A stack of three layers of electrons and holes

Fermions with the Coulomb interaction fill parallel planes, each with density 1/(πr_s²) and a neutralizing background in that plane, with no tunnelling. In Hartree units, we bound the ground-state energy per particle, ε, for d = 0.6, 2 and 5.

Layer | Height z | Charge | r_s | Flavours | Principal masses
1 | 0 | −1 | 3 | 2 | 0.5
2 | d | 1 | 3 | 4 | 1, 4
3 | 2d | 1 | 2 | 4 | 2

Bounds on ε are rounded outwards (lower ones down, upper ones up). Gaps and the trial's gain come from the printed numbers.

A layer with ν flavours has kinetic energy at least t = 1/(ν m r_s²), and its Fermi sea has the exchange energy −8/(3π√ν r_s), with m the masses' geometric mean and exchange reduced by the ellipse. From above, each layer is independently a sea, a polarized sea or a crystal (a polarized determinant of Gaussians on a triangular lattice). Let x be its share of the particles.

Layer | Share x | t | Exchange | Best state | Kinetic | Potential
1 | 4/17 | 0.11111 | −0.200 | sea | 0.1111 | −0.2001
2 | 4/17 | 0.01389 | −0.137 | polarized | 0.0556 | −0.2747
3 | 9/17 | 0.03125 | −0.212 | crystal | 0.1574 | −0.4584
So Σxt = 0.0460 and ε ≤ −0.231.

From below (Onsager, Lieb–Narnhofer), smear each charge of layer i, and its background, over a ball of radius Rᵢ, and let zᵢⱼ be the layers' distances. By Newton's theorem that can only lower repulsion, and leaves attraction alone if Rᵢ + Rⱼ ≤ zᵢⱼ. The smeared energy is positive, once the self-energies 3x/(5R) are added. A sheet's potential is −2πn|z|, so unsmearing the backgrounds costs xᵢ⟨|zᵢⱼ + h − h′| − zᵢⱼ⟩/r_s,j² for each ordered pair of layers, h and h′ being heights in their balls. Within a layer that's 18xR/(35r_s²). For hollow shells 3/5 and 18/35 become 1/2 and 2/3.

d = 0.6 | 1 | 2 | 3
R | 0.29 | 0.31 | 0.91
R/r_s | 0.097 | 0.10 | 0.46
self-energy | 0.4868 | 0.4554 | 0.3491
own background | 0.0039 | 0.0042 | 0.0619
Opposite charges about touch for 1–2 (0.29 + 0.31 ≤ 0.6) and 1–3 (0.29 + 0.91 ≤ 1.2). The overlap 2–3 (0.31 + 0.91 > 0.6) costs 0.0030. So ε ≥ 0.0460 − 1.2913 − 0.0700 − 0.0030, which certifies −1.319.

d = 2 | 1 | 2 | 3
R | 1.01 | 0.99 | 2.1
R/r_s | 0.34 | 0.33 | 1.1
self-energy | 0.1398 | 0.1426 | 0.1513
own background | 0.0136 | 0.0133 | 0.1429
Opposite charges about touch for 1–2 (1.01 + 0.99 ≤ 2). The overlap 2–3 (0.99 + 2.1 > 2) costs 0.0012. So ε ≥ 0.0460 − 0.4337 − 0.1698 − 0.0012, which certifies −0.559.

d = 5 | 1 | 2 | 3
R | 2.5 | 2.5 | 2.2
R/r_s | 0.83 | 0.83 | 1.1
self-energy | 0.0565 | 0.0565 | 0.1444
own background | 0.0336 | 0.0336 | 0.1497
Opposite charges about touch for 1–2 (2.5 + 2.5 ≤ 5). No two layers' balls overlap. So ε ≥ 0.0460 − 0.2574 − 0.2169, which certifies −0.429.

ε ≥ | d = 0.6 | d = 2 | d = 5
equal shells | −1.658 (R = 0.3) | −0.578 (R = 1) | −0.451 (R = 2)
unequal shells | −1.130 | −0.532 | −0.441
unequal balls | −1.319 | −0.559 | −0.429
best gap/0.277, the trial's gain over Σxt | 325% | 109% | 71%